Six quantum particles joined as a network of 7 bonds: bounds from springs

Six distinguishable particles of mass 1, except that number 4 has mass 4, move in the one-dimensional continuum at zero total momentum. They are bonded along 15, 16, 23, 24, 25, 34, 35, and H = Σpᵢ²/2mᵢ + Σ_bonds v(r), with ħ = 1. Bound the ground-state energy E for v = ln r and v = r.

Bounds are rounded outwards (lower ones down, upper ones up), and the constants in their formulas in the safe direction; error margins can move even an exact value by one in its last digit. Percentages come from the printed numbers.

If the kinetic energy is at least Σap², with each p conjugate to its bond, then E is at least the sum of the lowest levels e(a) of ap² + v. The naive split divides each particle's 1/2m equally among its bonds. Any springs kr²/2 on the bonds give a split that wastes nothing: if their ground state has ⟨r²⟩ = (1/2)D on a bond, then a = kD²/2 and p = Σₗ⟨rₗ·r⟩pₗ/⟨r²⟩ (optimized Hall–Post). In the tables D, a and e are rounded down in turn, and sums count each bond of a row. For k = 1 the normal modes' z = ω² solve (z − 4)(2z⁴ − 17z³ + 45z² − 41z + 9) = 0, and are 0.317, 1.28, 2.53, 4, 4.37, so Σω = ΣD ≈ 7.38.
bonds | naive a | D | a
15 | 1/4 + 1/6 = 5/12 | 1.25216 | 0.78395
16 | 1/4 + 1/2 = 3/4 | 1.35468 | 0.91757
23 | 1/6 + 1/6 = 1/3 | 0.99999 | 0.49999
24, 34 | 1/6 + 1/16 = 11/48 | 0.83090 | 0.34519
25, 35 | 1/6 + 1/6 = 1/3 | 1.05411 | 0.55557

For v = ln r, scaling gives e(a) ≥ −0.529838 + (ln a)/2. The best springs obey k ∝ 1/D, solved by iteration (0.05 s) and rounded.
bond | naive e | e at k = 1 | tuned k | D | a | e
15 | −0.9676 | −0.6516 | 0.49 | 1.7679 | 0.7657 | −0.6634
16 | −0.6737 | −0.5729 | 0.41 | 2.1030 | 0.9066 | −0.5789
23 | −1.0792 | −0.8765 | 0.78 | 1.1094 | 0.4799 | −0.8970
24 (×2) | −1.2665 | −1.0617 | 1 | 0.8644 | 0.3735 | −1.0223
25 (×2) | −1.0792 | −0.8238 | 0.69 | 1.2495 | 0.5386 | −0.8393
Summing over bonds gives E ≥ −7.4119 (naive), −5.8720 (k = 1) and −5.8625 (tuned k). Parabolas α + 5.36 kr²/2 that touch v lie above it, so envelope theory gives Σα + (1/2)Σω ≤ −8.0786 + 3.0236 × √5.36, and E ≤ −1.0784. A Gaussian with variances sD has ⟨H⟩ ≤ 0.75590/s + 3.5 ln s − 3.6606, so E ≤ −5.5247 at s = 0.216. Write it as exp(−ρ²/4s). Any function of this hyperradius ρ sees at most −0.60472∇² + 7 ln ρ − 8.5476 in 5 dimensions, the operator that reproduces those terms, so E ≤ −5.6307. A sum of 50 Gaussians reaches −5.7541 (13 s).
Thus −5.8625 ≤ E ≤ −5.7541. Relative to ⟨T⟩ = 3.5, the three splits fall short by 47%, 3.4% and 3.1%, and the envelope misses by 134%. Tuning the springs closes 8% of the gap left at k = 1.

For v = r, scaling gives e(a) ≥ 1.01879 a^(1/3). The best springs obey k ∝ 1/√D, solved by iteration (0.04 s) and rounded.
bond | naive e | e at k = 1 | tuned k | D | a | e
15 | 0.7609 | 0.93939 | 0.77 | 1.42077 | 0.77715 | 0.93666
16 | 0.9256 | 0.98999 | 0.73 | 1.58270 | 0.91430 | 0.98881
23 | 0.7063 | 0.80860 | 0.9 | 1.04399 | 0.49046 | 0.80343
24 (×2) | 0.6234 | 0.71466 | 1 | 0.84435 | 0.35646 | 0.72236
25 (×2) | 0.7063 | 0.83752 | 0.87 | 1.12445 | 0.55000 | 0.83471
Summing over bonds gives E ≥ 5.0522 (naive), 5.84234 (k = 1) and 5.84304 (tuned k). Parabolas α + 1.77 kr²/2 that touch v lie above it, so envelope theory gives Σα + (1/2)Σω ≤ 2.2821 + 3.4172 × √1.77, and E ≤ 6.8284. A Gaussian with variances sD has ⟨H⟩ ≤ 0.85428/s + 5.9286 √s, so E ≤ 5.8741 at s = 0.436. Functions of its hyperradius see at most −0.68343∇² + 2.7864 ρ in 5 dimensions, so E ≤ 5.8627. A sum of 50 Gaussians reaches 5.8522 (14 s).
Thus 5.84304 ≤ E ≤ 5.8522. Relative to the best upper bound, the three splits fall short by 14%, 0.17% and 0.16%, and the envelope misses by 17%. Tuning the springs closes 7% of the gap left at k = 1.